Temple and Schur bounds for Cu₂Ni₂ as a square

Sites 1, 4 are Cu²⁺ (s = 1/2); sites 2, 3 are Ni²⁺ (s = 1). H = Σ J Sᵢ·Sⱼ over 4 bonds (model values, cm⁻¹):
J = 20 on 1–2, 3–4
J = −10 on 1–4
J = 9 on 2–3
Bound E(S), the lowest energy of total spin S, and find the ground state's spin.

Bounds are rounded outwards (lower ones down, upper ones up), and the squared elements w and the terms of Schur's sum are rounded up. Errors and differences come from the printed numbers.

With S(…) summing spins, H is H₀ = 20 S₁·S₂ + 20 S₃·S₄ plus V = −10 S₁·S₄ + 9 S₂·S₃. If S(1,2) and S(3,4) have spins a and b, H₀ has Kambe's levels ε = 10 a(a+1) + 10 b(b+1) − 55. Piece by piece,
  −10 S₁·S₄ ≥ −10×(1/2)×(1/2) = −2.5
  9 S₂·S₃ ≥ −9×1×(1 + 1) = −18
So V ≥ −2.5 − 18 = −20.5.

By Weyl, a sector's nth level is at least its nth ε − 20.5; ρ is this bound for n = 2. Its first Kambe state has ⟨H⟩ = η ≥ E, where each bond of V adds J × projection factors × the dot product of the groups it joins. V's squared elements w to other states follow from 6j symbols, and only nonzero ones are listed. Temple gives E ≥ η − Σw/(ρ − η) if η < ρ. The Schur complement gives E ≥ L if L < ρ and Σ w/(ε − 20.5 − L) ≤ η − L.

S = 1, 4 multiplets: (a, b) = (1/2, 1/2) at ε = −40, (1/2, 3/2) at −10, (3/2, 1/2) at −10, (3/2, 3/2) at 20.
  η = −40 − 10×(−1/3)×(−1/3)×(1/4) + 9×(4/3)×(4/3)×(1/4) = −653/18, between −36.2778 and −36.2777, and ρ = −30.5.
  To (1/2, 3/2) at −10: w = (−10 + 4×9)²×2/81 < 16.692
  To (3/2, 1/2) at −10: w = (−10 + 4×9)²×2/81 < 16.692
  To (3/2, 3/2) at 20: w = (−10 + 9)²×10/81 < 0.12346
  Temple: E ≥ −36.2778 − 33.50746/5.7777 ≥ −42.08.
  Schur: L = −39.86 works, as 16.692/9.36 + 16.692/9.36 + 0.12346/39.36 ≤ 1.7834 + 1.7834 + 0.0032 = 3.57 ≤ 3.5822.

S = 0, 2 multiplets: (a, b) = (1/2, 1/2) at ε = −40, (3/2, 3/2) at 20.
  η = −40 − 10×(−1/3)×(−1/3)×(−3/4) + 9×(4/3)×(4/3)×(−3/4) = −307/6, between −51.167 and −51.166, and ρ = −0.5.
  To (3/2, 3/2) at 20: w = (−10 + 9)²×2/9 < 0.2223
  Temple: E ≥ −51.167 − 0.2223/50.666 ≥ −51.18.
  Schur: L = −51.18 works, as 0.2223/50.68 ≤ 0.005 ≤ 0.013.

Diagonalization certifies −38.512 ≤ E(1) ≤ −38.511. Errors from that upper end, relative to η − E ≈ −36.2777 + 38.511 = 2.2333, with Schur and Ritz keeping the lowest Kambe states exactly:
  Weyl: ≥ −60.5 (985%)
  Temple: ≥ −42.08 (160%)
  1 state: ≥ −39.86 (60%), ≤ −36.2777 (100%)
  3 states: ≥ −38.610 (4.4%), ≤ −38.24 (12%)
With the true second level, about −21.759, in place of ρ, Temple's formula would give −36.2777 − 33.50746/14.5187 ≈ −38.586, an error of 3.4%.

For other spins Weyl gives E(2) ≥ −30.5 from (1/2, 3/2), E(3) ≥ −0.5 from (3/2, 3/2). So S = 0 is lowest, by between −38.512 + 51.166 = 12.654 and −38.511 + 51.18 = 12.669 cm⁻¹.